A local average in the lattice gas on the maple-leaf lattice with two types of bond

The infinite maple-leaf lattice has sites A to F in each cell (x,y). With a bare letter meaning cell 0, the bonds of type 1 are the translates of A–B, A–C, A–D, A–E(0,−1), B–C, B–D(−1,0), B–F(0,−1), C–E(−1,0), C–F, D–E, D–F and E–F; those of type 2 are the translates of A–F(0,−1), B–E(−1,0) and C–D. Each site holds n = 0 or 1 particles. The Boltzmann weight has a factor (5/2)^(nᵢnⱼ) for each bond of type 1 and (1/10)^(nᵢnⱼ) for each bond of type 2. Bound ⟨nᵢ⟩ on site D, averaged over the lattice's symmetries, in any periodic Gibbs state.

Bounds are rounded outwards (lower ones down, upper ones up), and the gaps between them come from the printed numbers.

Averaging over lattice symmetries keeps a state Gibbs. In a Gibbs state any finite set of free sites has Boltzmann probabilities given its boundary (the Dobrushin–Lanford–Ruelle equations), but the boundary's distribution is unknown. So any quantity's average lies between its least and greatest conditional mean, and terms that average to zero by symmetry may be added to it first. The tables give these conditional means, with one boundary state for each distinct row of means, and in each ⟨X⟩ is the wanted average.

Let site 0 = A be free, with the boundary 1 = B, 2 = C, 3 = D, 4 = E(0,−1), 5 = F(0,−1). Take X = n₀, Y = n₅ and V = (n₁ + n₂ + n₃ + n₄ + n₅)/5. By symmetry ⟨X⟩ = ⟨Y⟩ and ⟨X⟩ = ⟨V⟩.
boundary | odds 0:1 | X | Y | V | X − (25/44)(X − Y) + (17/27)(X − V) | X − (16/19)(X − Y) + (19/16)(X − V)
00000 | 1:1 | 1/2 | 0 | 0 | 0.531 | 0.673
00001 | 10:1 | 1/11 | 1 | 1/5 | 0.539 | 6077/8360
00010 | 2:5 | 5/7 | 0 | 1/5 | 0.632 | 0.723
00011 | 4:1 | 1/5 | 1 | 2/5 | 157/297 | 0.636
00110 | 4:25 | 25/29 | 0 | 2/5 | 0.663 | 0.685
00111 | 8:5 | 5/13 | 1 | 3/5 | 0.599 | 0.647
01110 | 8:125 | 125/133 | 0 | 3/5 | 0.620 | 0.552
01111 | 16:25 | 25/41 | 1 | 4/5 | 0.712 | 0.712
11110 | 16:625 | 625/641 | 0 | 4/5 | 0.531 | 0.362
11111 | 32:125 | 125/157 | 1 | 1 | 0.784 | 0.726
X − (25/44)(X − Y) + (17/27)(X − V) is least at 00011, so ⟨X⟩ ≥ 157/297. X − (16/19)(X − Y) + (19/16)(X − V) is greatest at 00001, so ⟨X⟩ ≤ 6077/8360.

Let sites 0 = F(0,−1) and 1 = A be free, with the boundary 2 = B, 3 = C(0,−1), 4 = D(0,−1), 5 = E(0,−1), 6 = C, 7 = D. Take X = (n₀ + n₁)/2, Y = (n₂ + n₃ + n₄ + n₅ + n₆ + n₇)/6 and V = (n₂ + n₅)/2. By symmetry ⟨X⟩ = ⟨Y⟩ and ⟨X⟩ = ⟨V⟩.
boundary | odds 00:01:10:11 | X | Y | V | X + (2/3)(X − Y) + (3/20)(X − V) | X + (19/28)(X − Y) + (10/51)(X − V)
000000 | 10:10:10:1 | 11/31 | 0 | 0 | 0.645 | 0.665
000001 | 4:10:4:1 | 8/19 | 1/6 | 0 | 0.654 | 0.67623
000011 | 8:50:8:5 | 34/71 | 1/3 | 0 | 0.648 | 0.672
000100 | 8:20:20:5 | 25/53 | 1/6 | 1/2 | 0.671 | 0.673
000101 | 16:100:40:25 | 95/181 | 1/3 | 1/2 | 0.656 | 0.660
000111 | 32:500:80:125 | 415/737 | 1/2 | 1/2 | 0.615 | 0.618
001001 | 8:20:20:5 | 25/53 | 1/3 | 0 | 0.635 | 0.658
001011 | 16:100:40:25 | 95/181 | 1/2 | 0 | 0.620 | 0.645
001101 | 32:200:200:125 | 325/557 | 1/2 | 1/2 | 0.652 | 0.657
001111 | 64:1000:400:625 | 0.6343 | 2/3 | 1/2 | 0.633 | 0.639
011011 | 32:200:200:125 | 325/557 | 2/3 | 0 | 0.616 | 0.641
011111 | 128:2000:2000:3125 | 0.7066 | 5/6 | 1/2 | 0.653 | 0.661
100100 | 32:200:200:125 | 325/557 | 1/3 | 1 | 0.688 | 0.672
100101 | 64:1000:400:625 | 0.6343 | 1/2 | 1 | 0.669 | 0.654
100111 | 128:5000:800:3125 | 0.665525 | 2/3 | 1 | 0.61459 | 0.599
101101 | 128:2000:2000:3125 | 0.7066 | 2/3 | 1 | 0.689 | 0.676
101111 | 256:10000:4000:15625 | 0.757 | 5/6 | 1 | 0.670 | 0.658
111111 | 512:20000:20000:78125 | 0.827 | 1 | 1 | 0.686 | 0.676
X + (2/3)(X − Y) + (3/20)(X − V) is least at 100111, so ⟨X⟩ ≥ 0.6145. X + (19/28)(X − Y) + (10/51)(X − V) is greatest at 000001, so ⟨X⟩ ≤ 0.6763.

Using every such identity gives a linear program for the boundary states' probabilities. Each row below adds one set of free sites, which replaces any that it contains. Gaps are relative to |⟨nᵢ⟩|, which is 0.656 at the last row's midpoint.
region added | unknowns | ⟨nᵢ⟩ ≥ | ⟨nᵢ⟩ ≤ | gap | time
each single site | 32 | 0.640 | 0.672 | 4.9% | 0.02 s
F(0,−1), A | 36 | 0.651 | 0.666 | 2.3% | 0.01 s
A, B | 100 | 0.651 | 0.666 | 2.3% | 0.06 s
A, D | 228 | 0.652 | 0.666 | 2.1% | 0.2 s
A, B, C | 188 | 0.652 | 0.666 | 2.1% | 0.1 s
E(−1,0), A, B | 280 | 0.6547 | 0.6584 | 0.56% | 0.3 s
A, B, C, D | 128 | 0.6548 | 0.6582 | 0.52% | 0.05 s
D(−1,0), E(−1,0), A, B, C | 256 | 0.6552 | 0.6578 | 0.40% | 0.2 s
D(−1,0), E(−1,0), F(−1,0), A, B, C | 136 | 0.6553 | 0.6577 | 0.37% | 0.07 s
A, B, C, D, E, F, A(0,1) | 512 | 0.65605 | 0.65693 | 0.13% | 2 s

In row 9, the range is [0.5389, 0.7494] from one region and its own symmetries alone, [0.6520, 0.6613] with identities between single sites and [0.6553, 0.6577] with those between pairs. With the weight (5/2)^(nᵢnⱼ) changed to w^(nᵢnⱼ), row 9 gives [0.4177, 0.4178] at w = 4/3, [0.4790, 0.4792] at w = 5/3, [0.9382, 0.9396] at w = 4 and [0.9909, 0.9911] at w = 6.